Raising a lower bound one operator at a time: the π electrons of peroxynitrous acid

Peroxynitrous acid (HNO₃, SMILES OON=O, with its heavy atoms numbered from the left). Bond lengths in Å: N–O4 1.18. We keep 6 electrons in 4 atom-centred combinations of RHF/6-31G orbitals, and freeze the other 26. They are 1 = p(O1), 2 = p(O2), 3 = p(N), 4 = p(O4).

Let a_p and b_p remove an up and a down electron from orbital p, and E_pq = a_p†a_q + b_p†b_q. Then H = Σ h_pq E_pq + ½ Σ (pq|rs) (E_pq E_rs − δ_qr E_ps) is defined by these rounded integrals, with h_pq = h_qp and (pq|rs) = (qp|rs) = (rs|pq). Any others are set to zero. That can drop small repulsion integrals, apart from their mean field, which we add to h. With that and the rounding, this H is only a model of the active space. Energies are in millihartree.
h11 = −2357, h22 = −2571, h33 = −2163, h44 = −1994, h12 = −50, h13 = 3, h14 = −2, h23 = −144, h24 = 6, h34 = −153
(11|11) = 795, (11|22) = 313, (11|33) = 206, (11|44) = 177, (22|22) = 831, (22|33) = 380, (22|44) = 230, (33|33) = 779, (33|44) = 387, (44|44) = 814
(23|23) = 3, (34|34) = 5
(11|12) = −5, (11|13) = 2, (22|12) = −8, (22|23) = −9, (22|24) = 6, (22|34) = −6, (33|12) = −2, (33|23) = −7, (33|34) = −13, (44|14) = −2, (44|23) = −5, (44|24) = 7, (44|34) = −13

E₀ is the lowest energy of this finite-basis H for N↑ = 3 up and N↓ = 3 down electrons. Write u_p = a_p†a_p and d_p = b_p†b_p for the occupations. ⟨H⟩ is linear in the moments, the expectation values of normal-ordered products, which make up the reduced density matrices (RDMs). As H is real, we can take the state to be real, so that a product and its adjoint have the same moment. We also average every state over exchanging up and down, so that ⟨d1⟩ = ⟨u1⟩ and so on. Minimizing ⟨H⟩ over all values of the moments that meet a chosen set of necessary conditions is a semidefinite program, and gives a lower bound (the variational 2-RDM method, or bootstrap).

The N-representability conditions that we impose are:
- Sum rules: ⟨(N↑ − 3)X⟩ = ⟨(N↓ − 3)X⟩ = 0, where X is 1, a_p†a_q or b_p†b_q.
- Box bounds: a product of occupations has a moment between 0 and 1, and any other moment is within ±0.5.
- ⟨A†A⟩ ≥ 0 for each single operator A that is a product of one or two creators or annihilators.
- The square O†O has ⟨O†O⟩ ≥ 0 for every real combination O of the operators in a chosen basis, so that their moment matrix ⟨A†B⟩ is positive semidefinite. It has a block for each way of changing N↑ and N↓, up to exchanging them: a†a (with b†b and 1), a†b, aa, ba, a†a†, a†b†, a and a†. Complete blocks give the P (pair), Q (hole pair) and G (particle–hole) conditions. With only two holes, Q alone would already be exact.

This H is small enough to diagonalize, so we do that first. To make a trial state, we take the main kets of the exact lowest state, and optimize and round their amplitudes. This trial state, which we don't normalize, gives an upper bound. In its kets, pq creates the singlet pair a_p†b_q† + a_q†b_p†, and pp creates a_p†b_p†.
ψ = 100|11 22 34⟩ + 91|11 22 44⟩ + 44|11 23 44⟩ − 43|11 24 33⟩ + 41|11 22 33⟩ + 10|11 33 44⟩ − 7|13 22 44⟩ + 6|14 22 33⟩ + 2|12 33 44⟩
Its energy is U ≈ −9073.473, and its correlation energy, counted from the determinant of its most occupied natural orbitals, is 40. The orbitals hold 2.00, 1.79, 0.93 and 1.28 electrons. By the gap we mean U minus the lower bound, and by a gain or loss a rise or fall of the lower bound. We also solve with complete blocks beforehand, and use that bound and E₀ to judge our progress and decide when to stop.

We start with the operators that act on a single orbital:
Complete blocks: a, a†
Block a†a: 1, u1, u2, u3, u4, d1, d2, d3, d4
Block a†b: a1†b1, a2†b2, a3†b3, a4†b4
Block ba: b1a1, b2a2, b3a3, b4a4
Block a†b†: a1†b1†, a2†b2†, a3†b3†, a4†b4†
The bound is then −9305.9.

At each step we look for single operators or small groups that would rule out the current minimizer, and shortlist them, mainly by cheap estimates that use ψ. We try each candidate by solving again, and keep the one that raises the bound most per operator. Those that we show or work through are picked afterwards: the winner, and a sample that favours large gains and violations. Choices are made before rounding, and ties or very near ties are broken arbitrarily. Gains, losses and computed bounds follow from the rounded gaps, so a very small gain or loss shows as zero. Moments, matrix entries, weights and other diagnostics are each rounded from unrounded values, so they can disagree in the last digits, or show as zero when small. Numbers are computed in floating point unless they are called proved. Proved bounds are rounded outwards, and the windows between them come from the printed numbers, as do percentages. By the minimizer we mean the optimal moments, taken near their analytic centre if they aren't unique.

In tables, O combines the new operators, and perhaps some already in the basis, so that its square has a negative average at the minimizer.

Steps 1 to 4, showing only what we keep:
step | gap | add | O | ⟨O†O⟩ | in ψ | gain
1 | 232.4 | b4a3 | b3a3 − 0.6 b4a3 | −0.42 | 0.089 | 39.5
2 | 192.9 | a3†b4† | a3†b3† + 0.7 a3†b4† | −0.43 | 0.012 | 73.0
3 | 119.9 | a2†a3 | a2†a3 − 0.8 d2 + 0.7 d1 | −1.2 | 0.14 | 26.6
4 | 93.3 | a1†a2 | a1†a2 + 0.7 d4 − 0.6 d1 | −1.2 | 0.13 | 24.8

The dual solution is a certificate: it writes ⟨H⟩ as the bound plus nonnegative terms, such as weighted squares. A term's slack is its value in ψ, so the slacks add up to the gap and show where the bound, or ψ, falls short. In a tight certificate, an operator's square can therefore have a large weight only if the operator nearly annihilates ψ. A certificate's split into squares isn't unique, so squares that we quote in different places can come from different splits.

Step 5. The gap is 68.5. We try 52 candidates, and show 13.
(a) The minimizer has ⟨a3†b4†b3a4⟩ = −0.31 (0.26 in ψ; coefficient 10 in ⟨H⟩, counting every term with this moment), ⟨u3⟩ = 0.50, ⟨u4⟩ = 0.68, ⟨u3d3⟩ = 0.17, ⟨u3d4⟩ = 0.40, ⟨u4d4⟩ = 0.38, ⟨a3†a4⟩ = 0.40, ⟨d3a3†a4⟩ = 0.20 and ⟨d4a3†a4⟩ = 0.32. For O = a4†b4 + 0.9 a3†b4 − 0.8 a3†b3,
⟨O†O⟩ = [⟨u4⟩ − ⟨u4d4⟩] + 0.81[⟨u4⟩ − ⟨u3d4⟩] + 0.64[⟨u3⟩ − ⟨u3d3⟩] − 1.8⟨d4a3†a4⟩ + 1.6⟨a3†b4†b3a4⟩ − 1.44[⟨a3†a4⟩ − ⟨d3a3†a4⟩] = 0.30 + 0.23 + 0.21 − 0.58 − 0.50 − 0.29 = −0.63, against 0.29 in ψ.
Adding a3†b4 gains 18.7.
(b) The minimizer has ⟨d2a2†a4⟩ = −0.5 (−0.16 in ψ; coefficient 24 in ⟨H⟩), ⟨d1a2†a4⟩ = 0.15 (−0.17 in ψ; coefficient 0 in ⟨H⟩), ⟨u1⟩ = 0.99, ⟨u2⟩ = 0.83, ⟨u1u2⟩ = 0.82 and ⟨u2u4⟩ = 0.50. For O = u2 + b4†b2 − 0.8 u1,
⟨O†O⟩ = ⟨u2⟩ + [⟨u2⟩ − ⟨u2u4⟩] + 0.64⟨u1⟩ + 2⟨d2a2†a4⟩ − 1.6⟨u1u2⟩ − 1.6⟨d1a2†a4⟩ = 0.83 + 0.33 + 0.63 − 1.00 − 1.31 − 0.24 = −0.76, against 0.42 in ψ.
Adding b4†b2 would constrain ⟨d4a2†a4⟩ and ⟨d2a2†a4⟩, whose box-bound terms have slack 10 + 8 = 18. It gains 20.2.
Gains from other candidates: a2†a4 → 17.2; a4†a3 → 15.6; b1†b3 → 3.5; b2†b4 → 14.6; b3†b1 → 3.5; b3†b2 → 3.5; a2†b3 → 3.8; a4†b2 → 7.0; a4†b3 → 8.9; b3a4 → 16.1; a2†b4† → 14.8.
We keep b4†b2, which moves an electron from p(O2) to p(O4).

Step 6. The gap is 48.3. We try 52 candidates, and show 12.
Slack in each block or other part of the certificate, leaving out any that rounds to zero: box bounds 13.5, single operators 0.3, a†a 8.9, a†b 7.2, ba 16.5, a†b† 1.2, a† 0.7.
Terms with most slack, taking at most one from each block: the square of b4a3 − 0.91 b3a3 − 0.7 b4a4 + 0.03 b2a2 with weight 218 has 16; the square of a2†a3 + 0.62 u3 − 0.16 d2 − 0.46 + … with weight 445 has 7.
(a) The minimizer has ⟨a3†b4†b3a4⟩ = −0.32 (0.26 in ψ; coefficient 10 in ⟨H⟩), ⟨u3d4⟩ = 0.41, ⟨u4d4⟩ = 0.37 and ⟨d4a3†a4⟩ = 0.32. For O = b4a3 + b3a4 − b4a4,
⟨O†O⟩ = 2⟨u3d4⟩ + ⟨u4d4⟩ + 2⟨a3†b4†b3a4⟩ − 4⟨d4a3†a4⟩ = 0.82 + 0.37 − 0.64 − 1.28 = −0.73, against 0.43 in ψ.
Adding b3a4 gains 15.9.
(b) The minimizer has ⟨u3⟩ = 0.51, ⟨u4⟩ = 0.67, ⟨u3d3⟩ = 0.17, ⟨a3†a4⟩ = 0.40 and ⟨d3a3†a4⟩ = 0.20. For O = a4†b4 + 0.9 a3†b4 − 0.8 a3†b3,
⟨O†O⟩ = [⟨u4⟩ − ⟨u4d4⟩] + 0.81[⟨u4⟩ − ⟨u3d4⟩] + 0.64[⟨u3⟩ − ⟨u3d3⟩] − 1.8⟨d4a3†a4⟩ + 1.6⟨a3†b4†b3a4⟩ − 1.44[⟨a3†a4⟩ − ⟨d3a3†a4⟩] = 0.30 + 0.21 + 0.22 − 0.58 − 0.51 − 0.29 = −0.65, against 0.29 in ψ.
Adding a3†b4 gains 18.9.
(c) The minimizer has ⟨d4a1†a4⟩ = 0.5 (0.02 in ψ; coefficient −8 in ⟨H⟩), ⟨u1⟩ = 0.99, ⟨u1d4⟩ = 0.66 and ⟨a1†a4⟩ = 0.04. For O = a1†b4† − a4†b4†,
⟨O†O⟩ = [1 − ⟨u1⟩ − ⟨u4⟩ + ⟨u1d4⟩] + [1 − 2⟨u4⟩ + ⟨u4d4⟩] − 2[⟨d4a1†a4⟩ − ⟨a1†a4⟩] = 0.00 + 0.03 − 0.92 = −0.89, against 0.058 in ψ.
Adding a1†b4† gains 3.6.
Gains from other candidates: a1†a3 → 3.6; a4†a3 → 15.5; a4†a3, b3†b4 and b4†b3 → 32.0; b1†b4 → 3.6; b4†b3 → 15.6; a2†b4 → 0.3; b1a3 → 0.0; a4†b1† → 3.6; a4†b3† → 5.4.
We keep a3†b4, which moves an electron from p(O4) to p(N) and flips its spin. The operator a3†b4 + 1.2 a4†b4 puts an electron into the bonding combination of p(N) and p(O4), φ3 + 1.2φ4 (where φ_p is orbital p), which already holds 0.96 up electrons. So its square averages to only 0.024 in ψ, against 0.27 for a3†b4 alone. The new certificate has a3†b4 in the square of a3†b4 + 0.91 a4†b4 + …, with weight 307.

Step 7. The gap is 29.38. We try 51 candidates, and show 8.
Terms with most slack: the square of b3a3 − 0.62 b4a3 + 0.27 b4a4 − 0.03 b2a2 with weight 102 has 7; the square of a2†a3 + 0.64 u3 − 0.2 d2 − 0.46 + … with weight 428 has 4.0; 8.0(0.5 − ⟨d4a1†a4⟩) has 3.8.
The off-diagonal moments that lower the minimizer's energy most, relative to ψ, are ⟨a2†a3⟩ = 0.27 (0.23 in ψ; coefficient −576 in ⟨H⟩), ⟨d4a1†a4⟩ = 0.5 (0.02 in ψ; coefficient −8 in ⟨H⟩), ⟨d1a1†a3⟩ = −0.5 (−0.04 in ψ; coefficient 8 in ⟨H⟩) and ⟨d2a3†a4⟩ = 0.5 (0.35 in ψ; coefficient −24 in ⟨H⟩).
The minimizer has ⟨u2d2⟩ = 0.71 (0.80 in ψ) and ⟨a2†a3⟩ = 0.27 (0.23 in ψ; coefficient −576 in ⟨H⟩). For A = a2†b2† and B = a3†b2†,
⟨A†A⟩ = 1 − 2⟨u2⟩ + ⟨u2d2⟩ = 0.001
⟨A†B⟩ = −⟨a2†a3⟩ + ⟨d2a2†a3⟩ = −0.047, ⟨B†B⟩ = 1 − ⟨u2⟩ − ⟨u3⟩ + ⟨u2d3⟩ = 0.11
So O = A + 0.4B has ⟨O†O⟩ = −0.019, against 0.0015 in ψ.
Adding a3†b2† gains 4.34.
Other candidates:
add | O | ⟨O†O⟩ | in ψ | gain
a1†a3 | a1†a3 + 0.7 d1 − 0.6 d2 | −0.76 | 0.053 | 3.63
a4†a3 | a4†a3 + 0.8 d1 − 0.7 u2 − 0.7 d2 | −0.54 | 0.24 | 7.60
b4†b3 | b4†b3 + 0.8 u1 − 0.7 u2 − 0.7 d2 | −0.54 | 0.24 | 8.05
a2†b3 | a2†b3 − 0.7 a2†b2 + 0.7 a3†b3 | −0.28 | 0.11 | 8.21
b2a3 | b3a3 − 0.5 b2a3 − 0.5 b4a3 | −0.13 | 0.028 | 9.53
a2†a3†, a2†a4† | a2†a3† − a2†a4† | −0.26 | 0 | 3.03
a1†b4† | a1†b4† − a4†b4† | −0.89 | 0.058 | 3.69
We keep b2a3, which takes a pair from p(O2) and p(N).

Step 8. The gap is 19.85. We try 51 candidates, and show 10.
Slack by part: box bounds 13.6, single operators 0.3, a†a 2.2, a†b 1.7, ba 1.9, a†b† 0.2.
Terms with most slack: 8.0(0.5 − ⟨d4a1†a4⟩) has 3.8; 8.0(0.5 + ⟨d1a1†a3⟩) has 3.7.
(a) The minimizer has ⟨d2a3†a4⟩ = 0.5 (0.35 in ψ; coefficient −24 in ⟨H⟩), ⟨d1a3†a4⟩ = 0.21 (0.40 in ψ; coefficient 0 in ⟨H⟩), ⟨u1⟩ = 1.00, ⟨u2⟩ = 0.88, ⟨u4⟩ = 0.65, ⟨u1u2⟩ = 0.880 and ⟨u3u4⟩ = 0.12. For O = u2 − 0.7 u1 − 0.6 b3†b4,
⟨O†O⟩ = ⟨u2⟩ + 0.49⟨u1⟩ + 0.36[⟨u4⟩ − ⟨u3u4⟩] − 1.4⟨u1u2⟩ − 1.2⟨d2a3†a4⟩ + 0.84⟨d1a3†a4⟩ = 0.880 + 0.490 + 0.191 − 1.232 − 0.600 + 0.176 = −0.095, against 0.24 in ψ.
Adding b3†b4 would constrain ⟨d2a3†a4⟩ and ⟨u2a3†a4⟩, whose box-bound terms have slack 3.6 + 2.4 = 6.0. It gains 6.17.
(b) The minimizer has ⟨d1a3†a4⟩ = 0.21 (0.40 in ψ; coefficient 0 in ⟨H⟩) and ⟨u2a3†a4⟩ = 0.5 (0.40 in ψ; coefficient −24 in ⟨H⟩). For A = u2, B = a3†a4, C = d1 and D = u3,
⟨A†A⟩ = ⟨u2⟩ = 0.88
⟨A†B⟩ = ⟨u2a3†a4⟩ = 0.5, ⟨B†B⟩ = ⟨u4⟩ − ⟨u3u4⟩ = 0.53
⟨A†C⟩ = ⟨u1d2⟩ = 0.88, ⟨B†C⟩ = ⟨d1a3†a4⟩ = 0.21, ⟨C†C⟩ = ⟨u1⟩ = 1.00
⟨A†D⟩ = ⟨u2u3⟩ = 0.36, ⟨B†D⟩ = ⟨a3†a4⟩ = 0.39, ⟨C†D⟩ = ⟨u1d3⟩ = 0.47, ⟨D†D⟩ = ⟨u3⟩ = 0.47
So O = A − 0.9B − 0.9C + 0.7D has ⟨O†O⟩ = −0.37, against 0.10 in ψ.
Adding a3†a4 would constrain ⟨d2a3†a4⟩ and ⟨u2a3†a4⟩, whose box-bound terms have slack 3.6 + 2.4 = 6.0. It gains 6.55.
Gains from other candidates: a1†a4 → 3.67; a4†a2 → 0.16; b3†b2 → 2.50; b4†b3 → 6.43; a3a2 and a4a2 → 1.53; a2†a3† and a2†a4† → 2.69; a1†b3†, a1†b4† and a4†b1† → 11.45; a1†b4† → 3.70.
We keep a3†a4, which moves an electron from p(O4) to p(N).

Step 9. The gap is 13.30. We try 51 candidates, and show 11.
(a) The minimizer has ⟨d4a1†a4⟩ = 0.5 (0.02 in ψ; coefficient −8 in ⟨H⟩), ⟨u4⟩ = 0.64, ⟨u1d4⟩ = 0.64 and ⟨u4d4⟩ = 0.33. For O = a1†b4 + 0.7 a4†b4,
⟨O†O⟩ = [⟨u4⟩ − ⟨u1d4⟩] + 0.49[⟨u4⟩ − ⟨u4d4⟩] − 1.4⟨d4a1†a4⟩ = 0.00 + 0.15 − 0.70 = −0.55, against 0.13 in ψ.
Adding a1†b4 would constrain ⟨d4a1†a4⟩, whose box-bound term has slack 3.8. It gains 3.85.
(b) The minimizer has ⟨u1⟩ = 1.00 and ⟨a1†a4⟩ = 0.04. For O = a1†b4† − a4†b4†,
⟨O†O⟩ = [1 − ⟨u1⟩ − ⟨u4⟩ + ⟨u1d4⟩] + [1 − 2⟨u4⟩ + ⟨u4d4⟩] − 2[⟨d4a1†a4⟩ − ⟨a1†a4⟩] = 0.00 + 0.05 − 0.92 = −0.87, against 0.058 in ψ.
Adding a1†b4† would constrain ⟨d4a1†a4⟩, whose box-bound term has slack 3.8. It gains 3.70.
(c) The minimizer has ⟨a2†b3†b2a3⟩ = −0.19 (0.05 in ψ; coefficient 6 in ⟨H⟩), ⟨u2d3⟩ = 0.42, ⟨u3d3⟩ = 0.13, ⟨d3a2†a3⟩ = 0.133, ⟨a2†b3†b4a4⟩ = −0.09 and ⟨a3†b3†b4a4⟩ = 0.09. For O = b3a3 − 0.6 b3a2 − 0.6 b2a3 − 0.5 b4a4,
⟨O†O⟩ = ⟨u3d3⟩ + 0.72⟨u2d3⟩ + 0.25⟨u4d4⟩ − 2.4⟨d3a2†a3⟩ − ⟨a3†b3†b4a4⟩ + 0.72⟨a2†b3†b2a3⟩ + 1.2⟨a2†b3†b4a4⟩ = 0.515 (diagonal) − 0.654 (cross terms) = −0.139, against 0.10 in ψ.
Adding b3a2 gains 1.79.
Gains from other candidates: a1†a3 → 3.66; b1†b3 → 3.62; b1†b4 → 3.66; b4a1 and b1a4 → 1.32; b2a4 → 0.00; a2†b3† → 0.33; a3†b1† → 3.62; a4†b1† → 3.70.
We keep a1†b4, which moves an electron from p(O4) to p(O1) and flips its spin. To see why a1†b4 and a4†b4 go together, note that a1†b4|13 22 44⟩ = a4†b4|11 22 34⟩. These kets have amplitudes −7 and 100 in ψ, so they cancel in a1†b4 + 0.07 a4†b4. Its square averages to 0.000032 in ψ, against 0.0014 for a1†b4 alone. The new certificate has a1†b4 in the square of a1†b4 + 0.19 a2†b2 + 0.15 a4†b4, with weight 27, and its cross terms with a1†b4 supply all of the coefficient −8 of ⟨d4a1†a4⟩ in ⟨H⟩.

Step 10. The gap is 9.45. We try 50 candidates, and show 7.
Slack by part: box bounds 3.7, single operators 0.3, a†a 2.3, a†b 1.6, ba 1.4, a†b† 0.1, a† 0.1.
(a) The minimizer has ⟨d1a1†a3⟩ = −0.5 (−0.04 in ψ; coefficient 8 in ⟨H⟩), ⟨u1⟩ = 1.00, ⟨u3⟩ = 0.47, ⟨u1d1⟩ = 0.99, ⟨u1d3⟩ = 0.47 and ⟨a1†a3⟩ = −0.05. For O = a1†b1 − a1†b3,
⟨O†O⟩ = [⟨u1⟩ − ⟨u1d1⟩] + [⟨u3⟩ − ⟨u1d3⟩] − 2[⟨a1†a3⟩ − ⟨d1a1†a3⟩] = 0.01 + 0.00 − 0.90 = −0.89, against 0.003 in ψ.
Adding a1†b3 gains 3.92.
(b) The minimizer has ⟨d1a1†a3⟩ = −0.5 (−0.04 in ψ; coefficient 8 in ⟨H⟩). For A = a1†b1† and B = a1†b3†,
⟨A†A⟩ = 1 − 2⟨u1⟩ + ⟨u1d1⟩ = 0
⟨A†B⟩ = −⟨a1†a3⟩ + ⟨d1a1†a3⟩ = −0.45, ⟨B†B⟩ = 1 − ⟨u1⟩ − ⟨u3⟩ + ⟨u1d3⟩ = 0.00
So O = A + B has ⟨O†O⟩ = −0.90, against 0.001 in ψ.
Adding a1†b3† gains 3.61.
Gains from other candidates: a1†a3 → 3.62; a3†a1 → 3.53; b1†b3 → 3.61; b3†b1 → 3.72; b3a2 → 1.65.
We keep a1†b3, which moves an electron from p(N) to p(O1) and flips its spin. Since a1†b3 puts an electron into the nearly full p(O1), it nearly annihilates ψ, and its square averages to only 0.0011 there. The new certificate has a1†b3 in the square of a1†b3 − 0.06 a1†b4 − 0.015 a1†b1, with weight 270, and its cross terms with a1†b3 supply all of the coefficient 8 of ⟨d1a1†a3⟩ in ⟨H⟩.

If a square averages to −v at the minimizer, forcing it up to zero should raise the bound by about kv²/2, where k is its stiffness. A new operator often gains more than that, since it allows other squares too. One extra solve gives the stiffness of every square: 1/k = gᵀ(∇²Φ)⁻¹g, where g is the gradient of that average with respect to the independent moments, and Φ = −μ Σ log det is the interior-point solver's barrier, summed over the blocks and scalar inequalities, at the central path's point with μ = gap/200. These estimates can be a poor guide, so we leave them out at steps where box bounds account for much of the gap.

Step 11. The gap is 5.53. We try 50 candidates, and show 6.
Terms with most slack: the square of a3†b4 − 0.96 a1†b3 + 0.87 a4†b4 + 0.41 a2†b2 + … with weight 26 has 1.6; the square of a2†a3 + 0.63 u3 + 0.17 u2 − 0.67 + … with weight 593 has 1.4; the square of b3a3 − 0.55 b4a3 − 0.41 b2a3 + 0.09 b4a4 + … with weight 87 has 1.3.
Off the diagonal, the energy is lowered most by ⟨a2†a3⟩ = 0.236 (0.232 in ψ; coefficient −576 in ⟨H⟩), ⟨a2†b3†b2a3⟩ = −0.19 (0.05 in ψ; coefficient 6 in ⟨H⟩) and ⟨a1†a2⟩ = 0.022 (0.015 in ψ; coefficient −200 in ⟨H⟩).
add | lowest eigenvector of the enlarged matrix | eigenvalue −v | eigenvector's square in ψ | k | kv²/2 | gain
a2†a4 | 0.7 a2†a4 + 0.4 d2 + 0.4 a2†a3 − 0.2 u4 + … | −0.020 | 0.0022 | 1900 | 0.38 | 0.56
b2†b3 | 0.7 b2†b3 + 0.7 a2†a3 + 0.2 a3†a4 − 0.2 u2 + … | −0.23 | 0.010 | 2.7 | 0.07 | 1.32
a4†b3 | 0.6 a4†b3 − 0.6 a2†b2 + 0.4 a3†b3 − 0.1 a1†b1 + … | −0.15 | 0.038 | 13 | 0.15 | 0.94
b3a2 | 0.7 b3a3 − 0.5 b2a3 − 0.5 b3a2 − 0.3 b4a4 + … | −0.11 | 0.037 | 22 | 0.13 | 1.76
a2†b3†, a3†b2† | 0.6 a2†b3† + 0.6 a3†b2† + 0.4 a4†b4† + 0.2 a3†b3† + … | −0.21 | 0.011 | 140 | 3.1 | 1.87
a3†b2† | 0.7 a3†b2† + 0.7 a4†b4† − 0.2 a3†b4† − 0.1 a3†b3† + … | −0.041 | 0.0002 | 320 | 0.27 | 0.50
We keep b3a2, which takes a pair from p(O2) and p(N). The new certificate has b3a2 in the square of b3a3 − 0.4 b3a2 − 0.4 b2a3 − 0.39 b4a4 + …, with weight 19, and its cross terms with b3a2 supply all of the coefficient 6 of ⟨a2†b3†b2a3⟩ in ⟨H⟩.

Step 12. The gap is 3.77. We try 52 candidates, and show 8.
Terms with most slack: the square of a2†a3 + 0.63 u3 + 0.19 u2 − 0.69 + … with weight 553 has 1.3; the square of b3a3 − 0.6 b4a3 − 0.39 b2a3 + 0.19 b4a4 + … with weight 79 has 0.9; the square of a3†b4 + 0.9 a4†b4 − 0.68 a1†b3 + 0.05 a1†b4 + … with weight 216 has 0.32.
(a) The minimizer has ⟨d2a1†a2⟩ = 0.023 (0.015 in ψ; coefficient −32 in ⟨H⟩) and ⟨u2d2⟩ = 0.789 (0.797 in ψ). For A = a2†b1†, B = a2†b2† and C = a3†b4†,
⟨A†A⟩ = 1 − ⟨u1⟩ − ⟨u2⟩ + ⟨u1d2⟩ = 0
⟨A†B⟩ = −⟨a1†a2⟩ + ⟨d2a1†a2⟩ = 0.0015, ⟨B†B⟩ = 1 − 2⟨u2⟩ + ⟨u2d2⟩ = 0.0026
⟨A†C⟩ = ⟨a1†b2†b3a4⟩ = 0, ⟨B†C⟩ = ⟨a2†b2†b4a3⟩ = −0.026, ⟨C†C⟩ = 1 − ⟨u3⟩ − ⟨u4⟩ + ⟨u3d4⟩ = 0.27
So O = A − B − 0.1C has ⟨O†O⟩ = −0.0029, against 0.00011 in ψ.
Adding a2†b1† would give the enlarged matrix the lowest eigenvalue −0.0015, whose eigenvector's square has stiffness 30, which suggests a gain of less than 0.01. It gains 0.01.
(b) The minimizer has ⟨u3d3⟩ = 0.134 (0.147 in ψ) and ⟨u3⟩ = 0.469 (0.464 in ψ). For A = a3†b3†, B = a3†b4† and C = a4†b3†,
⟨A†A⟩ = 1 − 2⟨u3⟩ + ⟨u3d3⟩ = 0.1962
⟨A†B⟩ = −⟨a3†a4⟩ + ⟨d3a3†a4⟩ = −0.230, ⟨B†B⟩ = 1 − ⟨u3⟩ − ⟨u4⟩ + ⟨u3d4⟩ = 0.270
⟨A†C⟩ = −⟨a3†a4⟩ + ⟨d3a3†a4⟩ = −0.230, ⟨B†C⟩ = ⟨a3†b4†b3a4⟩ = 0.250, ⟨C†C⟩ = 1 − ⟨u3⟩ − ⟨u4⟩ + ⟨u3d4⟩ = 0.270
So O = A + 0.44B + 0.4C has ⟨O†O⟩ = −0.0067, against 0.0013 in ψ.
Adding a4†b3† would give eigenvalue −0.0064 and stiffness 27000, so we expect 0.55. It gains 0.68.
(c) The minimizer has ⟨u2d4⟩ = 0.579 (0.587 in ψ) and ⟨d4a2†a3⟩ = 0.112 (0.118 in ψ; coefficient −20 in ⟨H⟩). For A = a2†b4† and B = a3†b4†,
⟨A†A⟩ = 1 − ⟨u2⟩ − ⟨u4⟩ + ⟨u2d4⟩ = 0.044
⟨A†B⟩ = −⟨a2†a3⟩ + ⟨d4a2†a3⟩ = −0.121, ⟨B†B⟩ = 1 − ⟨u3⟩ − ⟨u4⟩ + ⟨u3d4⟩ = 0.270
So O = A + 0.4B has ⟨O†O⟩ = −0.010, against 0.0002 in ψ.
Adding a2†b4† would give eigenvalue −0.066 and stiffness 0.34, so we expect less than 0.01. It gains 0.31.
Gains from other candidates: a2†a4 → 0.40; b2†b4 → 0.03; a2†b1 → 0.00; a3†b2 → 0.27; b3a4 → 0.02.
We keep a4†b3†, which puts a pair into p(N) and p(O4). The operator a4†b3† + 0.8 a3†b3† puts an electron into the bonding combination of p(O4) and p(N), φ4 + 0.8φ3, which already holds 0.96 up electrons. So its square averages to only 0.020 in ψ, against 0.26 for a4†b3† alone. The new certificate has a4†b3† in the square of a4†b4† + 0.34 a4†b3† + 0.23 a3†b4† + 0.17 a3†b3† + …, with weight 472, and its cross terms with a4†b3† supply −378 of the coefficient −612 of ⟨a3†a4⟩ in ⟨H⟩.

Step 13. The gap is 3.09. We try 52 candidates, and show 7.
Slack by part: single operators 0.04, a†a 1.73, a†b 0.47, ba 0.66, a†b† 0.05, a† 0.14.
Off the diagonal, the energy is lowered most by ⟨a2†a3⟩ = 0.2350 (0.2316 in ψ; coefficient −576 in ⟨H⟩), ⟨a1†a2⟩ = 0.022 (0.015 in ψ; coefficient −200 in ⟨H⟩), ⟨d4a2†a4⟩ = −0.155 (−0.128 in ψ; coefficient 28 in ⟨H⟩) and ⟨a2†a4⟩ = −0.190 (−0.175 in ψ; coefficient 24 in ⟨H⟩).
add | eigenvector | −v | in ψ | k | kv²/2 | gain
a2†a4 | 0.7 a2†a4 + 0.6 a2†a3 + 0.2 a3†a4 + 0.2 u3 + … | −0.016 | 0.0058 | 2100 | 0.27 | 0.40
a4†b2 | 0.6 a3†b3 + 0.6 a4†b2 − 0.5 a2†b2 + 0.3 a4†b4 + … | −0.026 | 0.015 | 12 | <0.01 | 0.06
b3a4 | 0.6 b4a3 − 0.6 b3a4 − 0.4 b3a2 + 0.4 b2a3 | −0.016 | 0.018 | 3800 | 0.49 | 0.15
a2†b3† | 0.7 a2†b3† − 0.6 a3†b4† − 0.2 a4†b4† − 0.1 a3†b3† + … | −0.037 | 0.0002 | 200 | 0.14 | 0.44
a2†b4† | 0.6 a2†b4† + 0.6 a3†b4† − 0.3 a4†b3† + 0.3 a3†b3† + … | −0.081 | 0.0082 | 0.41 | <0.01 | 0.22
a3†b2† | 0.7 a3†b2† − 0.6 a4†b3† − 0.2 a4†b4† − 0.1 a3†b3† + … | −0.037 | 0.0002 | 200 | 0.14 | 0.44
a4†b2† | 0.6 a4†b2† + 0.6 a4†b3† − 0.3 a3†b4† + 0.3 a3†b3† + … | −0.081 | 0.0082 | 0.41 | <0.01 | 0.22
We keep a2†b3†, which puts a pair into p(O2) and p(N). The operator a2†b3† + 0.4 a3†b3† puts an electron into the bonding combination of p(O2) and p(N), φ2 + 0.4φ3, which already holds 1.00 up electrons. So its square averages to only 0.0015 in ψ, against 0.051 for a2†b3† alone. The new certificate has a2†b3† in the square of a2†b2† − 0.11 a4†b3† − 0.1 a4†b4† − 0.09 a3†b3† − 0.06 a2†b3† + …, with weight 674.

Step 14. The gap is 2.653. We try 52 candidates.
As a check, we then solve for each operator not yet in block a†a, with these gains: a1†a3 → 0.360; a1†a4 → 0.003; a2†a1 → 0.005; a2†a4 → 0.454; a3†a1 → 0.017; a3†a2 → 0.021; a4†a1 → 0.058; a4†a2 → 0.022; a4†a3 → 0.079; b1†b2 → 0.000; b1†b3 → 0.232; b1†b4 → 0.002; b2†b1 → 0.040; b2†b3 → 0.252; b2†b4 → 0.243; b3†b1 → 0.006; b3†b2 → 0.644; b3†b4 → 0.214; b4†b1 → 0.000; b4†b3 → 0.348.
And for each not yet in block a†b: a1†b2 → 0.150; a2†b1 → 0.002; a2†b3 → 0.357; a2†b4 → 0.103; a3†b1 → 0.002; a3†b2 → 0.389; a4†b1 → 0.001; a4†b2 → 0.000; a4†b3 → 0.302.
And for each not yet in block a†b†: a1†b2† → 0.023; a1†b3† → 0.287; a1†b4† → 0.231; a2†b1† → 0.102; a2†b4† → 0.949; a3†b1† → 0.285; a3†b2† → 0.232; a4†b1† → 0.231; a4†b2† → 0.287.
The best of these is also the best of our candidates. We keep a2†b4†, which puts a pair into p(O2) and p(O4). The operator a2†b4† + 0.8 a2†b3† puts an electron into the bonding combination of p(O4) and p(N), φ4 + 0.8φ3, which already holds 0.96 down electrons. So its square averages to only 0.0016 in ψ, against 0.049 for a2†b4† alone. The new certificate has a2†b4† in the square of a2†b4† + 0.76 a2†b3† + 0.09 a3†b4† + 0.006 a2†b2† + …, with weight 417, and its cross terms with a2†b4† supply 4.8 of the coefficient 24 of ⟨d2a2†a4⟩ in ⟨H⟩.

Step 15. The gap is 1.704. We try 53 candidates, and show 8.
(a) The minimizer has ⟨a2†b3†b2a4⟩ = 0.012 (−0.05 in ψ; coefficient 0 in ⟨H⟩), ⟨u2⟩ = 0.893, ⟨u3⟩ = 0.467, ⟨u4⟩ = 0.644, ⟨u2d3⟩ = 0.414, ⟨u2d4⟩ = 0.587, ⟨u3d4⟩ = 0.37, ⟨a2†b3†b4a3⟩ = 0.119 and ⟨a2†b4†b3a4⟩ = −0.115. For O = a2†b4† − a3†b2† + 0.8 a4†b3†,
⟨O†O⟩ = [1 − ⟨u2⟩ − ⟨u4⟩ + ⟨u2d4⟩] + [1 − ⟨u2⟩ − ⟨u3⟩ + ⟨u2d3⟩] + 0.64[1 − ⟨u3⟩ − ⟨u4⟩ + ⟨u3d4⟩] − 2⟨a2†b3†b2a4⟩ + 1.6⟨a2†b4†b3a4⟩ − 1.6⟨a2†b3†b4a3⟩ = 0.050 + 0.054 + 0.166 − 0.024 − 0.184 − 0.190 = −0.128, against 0.001 in ψ.
Adding a3†b2† would give eigenvalue −0.057 and stiffness 11, so we expect 0.018. It gains 0.037. The new minimizer satisfies this square mainly by moving ⟨a2†b3†b2a4⟩ from 0.012 to −0.052.
(b) The minimizer has ⟨u1a2†a4⟩ = −0.189 (−0.175 in ψ; coefficient 0 in ⟨H⟩) and ⟨u1a3†a4⟩ = 0.384 (0.400 in ψ; coefficient 0 in ⟨H⟩). For A = a2†a4, B = u1, C = d1 and D = a3†a4,
⟨A†A⟩ = ⟨u4⟩ − ⟨u2u4⟩ = 0.107
⟨A†B⟩ = ⟨u1a2†a4⟩ = −0.1893, ⟨B†B⟩ = ⟨u1⟩ = 0.996
⟨A†C⟩ = ⟨d1a2†a4⟩ = −0.1758, ⟨B†C⟩ = ⟨u1d1⟩ = 0.993, ⟨C†C⟩ = ⟨u1⟩ = 0.996
⟨A†D⟩ = −⟨u4a2†a3⟩ = −0.234, ⟨B†D⟩ = ⟨u1a3†a4⟩ = 0.384, ⟨C†D⟩ = ⟨d1a3†a4⟩ = 0.395, ⟨D†D⟩ = ⟨u4⟩ − ⟨u3u4⟩ = 0.533
So O = A + 0.8B − 0.8C + 0.4D has ⟨O†O⟩ = −0.020, against 0.0065 in ψ.
Adding a2†a4 would give eigenvalue −0.015 and stiffness 7400, so we expect 0.83. It gains 0.753.
Gains from other candidates: a4†a3 → 0.200; a1†b2 → 0.747; b4a2 → 0.335; a1†a3† and a1†a4† → 0.262; a1†b4† → 0.152; a4†b2† → 0.015.
We keep a2†a4, which moves an electron from p(O4) to p(O2). The operator a2†a4 + 0.4 a3†a4 puts an electron into the bonding combination of p(O2) and p(N), φ2 + 0.4φ3, which already holds 1.00 up electrons. So its square averages to only 0.0033 in ψ, against 0.10 for a2†a4 alone. The new certificate has a2†a4 in the square of a2†a4 + 0.51 d2 + 0.39 a3†a4 − 0.36 + …, with weight 157.

Step 16. The gap is 0.951. We try 52 candidates, and show 10.
Slack by part: a†a 0.60, a†b 0.17, ba 0.11, a†b† 0.04, a† 0.03.
add | eigenvector | −v | in ψ | k | kv²/2 | gain
b2†b3 | 0.7 b2†b3 − 0.6 a2†a4 − 0.2 a3†a4 + 0.2 d3 + … | −0.047 | 0.0022 | 5.2 | 0.006 | 0.074
b2†b4 | 0.6 b2†b4 − 0.5 a2†a3 + 0.5 a2†a4 + 0.2 a3†a4 + … | −0.060 | 0.0050 | 4.0 | 0.007 | 0.010
b3†b2 | 0.7 a2†a3 + 0.5 a2†a4 + 0.3 u3 − 0.2 b3†b2 + … | −0.0013 | 0.00019 | 170000 | 0.14 | 0.409
b3†b4 | 0.7 a1†a2 + 0.4 b3†b4 − 0.3 a3†a4 + 0.3 d4 + … | −0.0054 | 0.00028 | 0.11 | <0.001 | 0.037
b4†b3 | 0.7 a1†a2 + 0.4 b4†b3 − 0.3 u4 + 0.2 d3 + … | −0.0052 | 0.00058 | 0.10 | <0.001 | 0.460
a1†b2 | 0.8 a1†b2 − 0.5 a1†b3 + 0.3 a1†b4 + 0.2 a2†b2 + … | −0.0026 | 0.00004 | 3.4 | <0.001 | 0.383
b4a2 | 0.6 b3a3 − 0.4 b4a3 − 0.4 b3a2 + 0.3 b4a2 + … | −0.011 | 0.0042 | 220 | 0.013 | 0.043
a1†a2†, a1†a3† | 0.7 a1†a2† − 0.7 a1†a3† | −0.00061 | 0 | 420000 | 0.078 | 0.110
a3†b2† | 0.7 a3†b2† − 0.7 a2†b4† − 0.2 a3†b4† − 0.2 a4†b3† + … | −0.048 | 0.0001 | 10 | 0.012 | 0.080
a4†b2† | 0.7 a4†b2† + 0.5 a2†b4† − 0.5 a2†b3† + 0.2 a3†b4† + … | −0.065 | 0.0005 | 5.1 | 0.011 | 0.010
We keep b4†b3, which moves an electron from p(N) to p(O4). Note that a2†a3|11 23 44⟩ = b4†b3|11 22 34⟩. These kets have amplitudes 44 and 100 in ψ, so they cancel in a2†a3 − 0.44 b4†b3. Its square averages to 0.070 in ψ, against 0.10 for a2†a3 alone. The new certificate has b4†b3 in the square of a2†a3 − 0.48 b4†b3 − 0.47 d3 + 0.35 u3 + …, with weight 368.

Step 17. The gap is 0.491. We try 51 candidates, and show 12.
Slack by part: single operators 0.007, a†a 0.228, a†b 0.125, ba 0.104, a†b† 0.007, a† 0.020.
(a) For A = a2†a3† and B = a2†a4†,
⟨A†A⟩ = 1 − ⟨u2⟩ − ⟨u3⟩ + ⟨u2u3⟩ = 0
⟨A†B⟩ = −⟨a3†a4⟩ + ⟨u2a3†a4⟩ = 0.00023, ⟨B†B⟩ = 1 − ⟨u2⟩ − ⟨u4⟩ + ⟨u2u4⟩ = 0
So O = A − B has ⟨O†O⟩ = −0.00046, against 0 in ψ.
Adding a2†a3† and a2†a4† would give eigenvalue −0.00023 and stiffness 900000, so we expect 0.024. They gain 0.029.
(b) The minimizer has ⟨d2a1†a2⟩ = 0.019 (0.015 in ψ; coefficient −32 in ⟨H⟩) and ⟨a2†a3⟩ = 0.2326 (0.2316 in ψ; coefficient −576 in ⟨H⟩). For A = a1†b2, B = a1†b3, C = a1†b4 and D = a2†b2,
⟨A†A⟩ = ⟨u2⟩ − ⟨u1d2⟩ = 0.0031
⟨A†B⟩ = ⟨a2†a3⟩ − ⟨d1a2†a3⟩ = 0.0014, ⟨B†B⟩ = ⟨u3⟩ − ⟨u1d3⟩ = 0.0009
⟨A†C⟩ = ⟨a2†a4⟩ − ⟨d1a2†a4⟩ = −0.0012, ⟨B†C⟩ = ⟨a3†a4⟩ − ⟨d1a3†a4⟩ = 0.0014, ⟨C†C⟩ = ⟨u4⟩ − ⟨u1d4⟩ = 0.002
⟨A†D⟩ = −⟨d2a1†a2⟩ = −0.0188, ⟨B†D⟩ = −⟨a1†b2†b3a2⟩ = −0.0003, ⟨C†D⟩ = −⟨a1†b2†b4a2⟩ = 0.000, ⟨D†D⟩ = ⟨u2⟩ − ⟨u2d2⟩ = 0.101
So O = A − 0.7B + 0.5C + 0.2D has ⟨O†O⟩ = −0.0035, against 0.00063 in ψ.
Adding a1†b2 would give eigenvalue −0.0022 and stiffness 2.1, so we expect less than 0.001. It gains 0.229.
Gains from other candidates: b2†b1 → 0.219; b2†b4 → 0.008; b3†b4 → 0.013; a2†b1 → 0.012; a4†b2 → 0.004; b4a1 → 0.000; b3a4 → 0.010; a1†a3† and a1†a4† → 0.029; a3†b1† → 0.089; a4†b2† → 0.008.
We keep a1†b2, which moves an electron from p(O2) to p(O1) and flips its spin. Note that a1†b2|13 22 44⟩ = a2†b2|11 23 44⟩. These kets have amplitudes −7 and 44 in ψ, so they cancel in a1†b2 + 0.16 a2†b2. Its square averages to 0.000023 in ψ, against 0.0022 for a1†b2 alone. The new certificate has a1†b2 in the square of a1†b3 − 0.79 a1†b2 − 0.66 a1†b4 − 0.09 a2†b2 + …, with weight 147, and its cross terms with a1†b2 supply −232 of the coefficient −576 of ⟨a2†a3⟩ in ⟨H⟩.

With 17 operators added, the bound is −9073.735 and the gap is 0.262. We stop here, because little is left to gain in this way.

To judge what completing one block would gain, we can add up kv²/2 over the negative eigenvectors that it would have at the last minimizer:
block | lowest eigenvalue | Σ kv²/2 | gain
a†a | −0.052 | <0.001 | 0.243
a†b | −0.056 | <0.001 | 0.239
aa | 0.0024 | 0 | 0.000
ba | −0.024 | <0.001 | 0.016
a†a† | −0.00023 | <0.001 | 0.054
a†b† | −0.052 | <0.001 | 0.239
Completing every block, which gives all of P, Q and G, would leave a gap of 0.019. Adding the T1 and T2 conditions as well, ⟨O†O + OO†⟩ ≥ 0 for every cubic O, would leave 0.019.

To see which of the first 16 choices still matter, we take each out of the final basis in turn:
operators | gain when added | loss if removed now
b4a3 | 39.5 | 0.004
a3†b4† | 73.0 | 0.728
a2†a3 | 26.6 | 0.608
a1†a2 | 24.8 | 7.84
b4†b2 | 20.2 | 0.030
a3†b4 | 18.9 | 0.000
b2a3 | 9.53 | 1.237
a3†a4 | 6.55 | 0.329
a1†b4 | 3.85 | 4.53
a1†b3 | 3.92 | 4.56
b3a2 | 1.76 | 1.237
a4†b3† | 0.68 | 0.216
a2†b3† | 0.44 | 1.305
a2†b4† | 0.949 | 1.584
a2†a4 | 0.753 | 0.212
b4†b3 | 0.460 | 0.306

For a proof in whole numbers, we take the conditions that we chose, and leave out operators or split blocks wherever that loses little. We then search for whole numbers near their sum-of-squares certificate for 40⟨H⟩, by lattice reduction and simulated annealing. Each Gram matrix Z below is given by its lower triangle. It is positive semidefinite, since in Gaussian elimination no pivot is negative, and a zero pivot has only zeros beside it, and so Σ Z_AB ⟨A†B⟩ ≥ 0.

a1†a2: 25366
a2†a3: 807 17540
a2†a4: −813 −42 10398
1: −4765 −7893 −118 4580
b4†b3: 0 −6920 −1902 3087 3108
a3†a4: 0 2449 4854 −1205 −1871 2622
u3: 182 5973 −189 −2727 −2316 749 2067
u4: 342 4499 924 −2109 −1959 1076 1537 1276
d3: 207 −2616 −2578 1103 1527 −1581 −842 −916 1085
d4: 367 3974 −549 −1860 −1475 306 1356 971 −427 967
u2: 3971 −1413 −104 −126 616 −208 −466 −319 264 −300 789
d2: −218 −100 1957 −45 −314 895 −64 142 −429 −93 −20 408
b4†b2: 0 331 −979 −114 45 −410 128 −1 189 126 −33 −189 100
Pivots: 25366, 17514, 10372, 256, 21, 1.5, 14, 0.29, 0.27, 0.37, 0.36, 0.06, 0.14

a1†b3: 19206
a1†b4: −11852 9600
a1†b2: −4521 2799 1344
a1†b1: −160 0 33 68
a4†b4: 0 160 0 0 12
a2†b2: 0 0 55 0 0 11
Pivots: 19206, 2286, 280, 62, 0.04, 0.15

b3a3: 712
b2a3: −303 129
b3a2: −282 120 112
b4a4: −261 111 104 97
b2a2: 141 −60 −56 −52 28
b4a3: −42 18 16 14 −8 4
Pivots: 712, 0.05, 0.31, 0, 0, 0

a2†b2†: 29162
a4†b4†: 1031 29056
a3†b3†: −21 2332 18729
a2†b4†: −4243 −1689 0 13138
a3†b4†: 5107 8711 12679 147 12363
a2†b3†: 4017 2097 7162 9861 6904 12255
a4†b3†: −5430 3740 2072 0 200 −367 2833
Pivots: 29162, 29020, 18541, 12438, 1070, 51, 0.02

a1†: 13897
a2†: 1053 92
a3†: −400 −25 14
a4†: 160 11 −5 2
Pivots: 13897, 12, 0.18, 0.005

Single squares, with |O|² = O†O: 17448|a2†a3†|² + 38274|a1†a2†|² + 9605|a1†b1†|²
Sum rules: (N↑ − 3)(−53828 − 1715 u1 − 684 a1†a2 + 13847 u2 + 18195 u3 + 15875 u4 + 22283 d1 − 734 b1†b2 + 4101 d2 − 9042 b2†b3 + 5598 b2†b4 + 13403 d3 − 23704 b3†b4 + 1477 d4)
Subtract the averages of all these from 40⟨H⟩. For example, these coefficients of 40⟨H⟩ split as follows:
⟨a2†a3⟩: −23040 = −18522 (a†a) − 9042 (a†b) − 22652 (a†b†) + 50 (a†) + 27126 (sum rules)
⟨a3†a4⟩: −24480 = 2228 (a†a) − 23704 (a†b) − 74126 (a†b†) + 10 (a†) + 71112 (sum rules)
⟨u2a3†a4⟩: −960 = −960 (a†a)
⟨d2a2†a3⟩: −1440 = −200 (a†a) − 232 (ba) + 8034 (a†b†) − 9042 (sum rules)
⟨d2a3†a4⟩: −960 = 3022 (a†a) + 19722 (a†b†) − 23704 (sum rules)
⟨d3a3†a4⟩: −2080 = −7794 (a†a) − 84 (ba) + 29502 (a†b†) − 23704 (sum rules)
⟨d4a3†a4⟩: −2080 = −3306 (a†a) + 28 (ba) + 24902 (a†b†) − 23704 (sum rules)
The remainder is −362932 − 20⟨u1d1⟩, which by the box bounds is at least −362952.
So E₀ ≥ −362952/40. The computed bound was −9073.735, so this shorter proof gives up 0.065.

With the trial state, we have proved −9073.800 ≤ E₀ ≤ −9073.473, a window of 0.327, or 0.82% of ψ's correlation energy. Our earlier diagonalization gave E₀ ≈ −9073.492, so the lower bound is off by 0.308 and the upper by 0.019.